Two-photon Rabi model with a Kerr term: can a converged truncation be trusted?

A doublet (σz = ±1, σ₊ = σ₋† = |↑⟩⟨↓|) couples to an untruncated oscillator a. In units of a's quantum,
H = a†a + 10σz + 0.0005a†²a² + 0.48(a² + a†²)(σ₊ + σ₋).
Among the states that H connects to |1,↓⟩ (one quantum), the lowest level seems to settle when a few are kept. Is that plateau the sector's ground energy?

Bounds are rounded outwards (lower ones down, upper ones up). Gaps and percentages come from the printed numbers, and the percentage for the plateau is rounded up.

a²σ₊ annihilates |1,↓⟩, and a†²σ₊ and a†²σ₋ alternately generate |1,↓⟩, |3,↑⟩, |5,↓⟩, |7,↑⟩, |9,↓⟩, …. In this chain d(n) = ⟨n|H|n⟩ and β(n) = ⟨n−1|H|n⟩², counting sites from 0.
|4j+1,↓⟩: d(2j) = (4j+1) − 10 + 0.0005(4j+1)(4j) = 0.008j² + 4.002j − 9, β(2j) = 0.2304(4j+1)(4j).
|4j+3,↑⟩: d(2j+1) = (4j+3) + 10 + 0.0005(4j+3)(4j+2) = 0.008j² + 4.01j + 13.003, β(2j+1) = 0.2304(4j+3)(4j+2).
Thus d = −9, 13.003, −4.99, 17.021, −0.964, 21.055, 3.078, 25.105, … and β = 0, 1.3824, 4.608, 9.6768, 16.5888, 25.344, 35.9424, 48.384, ….

Cut after sites 1, 2, 3, 4, 6 and 8, the chain gives the upper bounds −9.06264941, −9.06602189, −9.06637919, −9.06641314, −9.06641804 and −9.06641814.

Further along, a flat wave of alternating sign has about this energy:
n | (d(n) + d(n+1))/2 | β(n+1) | β(n+2) | mean d minus both √β
2 | 6.0155 | 9.6768 | 16.5888 | −1.17
4 | 10.0455 | 25.344 | 35.9424 | −0.984
10 | 22.2315 | 116.5824 | 138.24 | −0.323
20 | 42.8615 | 416.1024 | 456.192 | 1.10
40 | 85.3215 | 1568.1024 | 1645.056 | 5.16
100 | 222.3015 | 9447.7824 | 9635.328 | 26.9
200 | 482.6015 | 37326.1824 | 37698.048 | 95.2
400 | 1123.2015 | 148378.9824 | 149119.488 | 352

For any weight q > 0, a link can lower the energy by at most qψ(n)² + (β/q)ψ(n−1)², by a completed square. So H ≥ diag R, with R(n) = d(n) − q(n) − β(n+1)/q(n+1) and q(0) = 0. The weights q(2j) = 0.6(4j+1) and q(2j+1) = 0.8(4j+3) give, for n ≥ 1,
R(2j) = 0.008j² + 4.002j − 9 − 0.6(4j+1) − 0.288(4j+2) = 0.008j² + 0.45j − 10.176,
R(2j+1) = 0.008j² + 4.01j + 13.003 − 0.8(4j+3) − 0.384(4j+4) = 0.008j² − 0.726j + 9.067.
So the lowest energy is E ≥ R(2) = −9.718.

Now keep up to 7 sites exact. For the tail, q(2j) = 0.48(4j+1) and q(2j+1) = 0.64(4j+3) give, for n ≥ 1,
R(2j) = 0.008j² + 4.002j − 9 − 0.48(4j+1) − 0.36(4j+2) = 0.008j² + 0.642j − 10.2,
R(2j+1) = 0.008j² + 4.01j + 13.003 − 0.64(4j+3) − 0.48(4j+4) = 0.008j² − 0.47j + 9.163.
Beyond site 6, R(n) ≥ R(8) = −7.504 ≥ x = −9.06643, so there the pivots of H − x, eliminated inwards by p(n) = d(n) − x − β(n+1)/p(n+1), are at least q(n). From q(7) = 9.6, rounding down:
p(6): 12.14443 − 48.384/9.6 → 7.10443
p(5): 30.12143 − 35.9424/7.10443 → 25.06227
p(4): 8.10243 − 25.344/25.06227 → 7.09118
p(3): 26.08743 − 16.5888/7.09118 → 23.74807
p(2): 4.07643 − 9.6768/23.74807 → 3.66895
p(1): 22.06943 − 4.608/3.66895 → 20.81348
p(0): 0.06643 − 1.3824/20.81348 → 0.00001
All are positive, so E ≥ −9.06643. Each row below is a separate certificate, whose pivots keep more digits than the worked ones. With S = d(0) − E ≈ 0.0664:
last site kept | lower (pivots) | upper (chain cut there) | gap/S | time
1 | −9.55 (tail) | −9.06 | 7.4 | 3 ms
2 | −9.0703 | −9.0660 | 0.065 | 3 ms
3 | −9.066449 | −9.066379 | 0.0011 | 5 ms
4 | −9.066446 | −9.066413 | 5.0e-4 | 3 ms
5 | −9.0664188 | −9.0664175 | 2.0e-5 | 3 ms
6 | −9.06641853 | −9.06641804 | 7.4e-6 | 4 ms
(tail): set by the least R further out.

So the plateau is the lowest level, to within 0.0006% of S. The last trial state peaks on site 0, |1,↓⟩, with ⟨a†a⟩ ≈ 1.01 and ⟨σz⟩ ≈ −0.994 (uncertified). The first bound is short by 981% of S.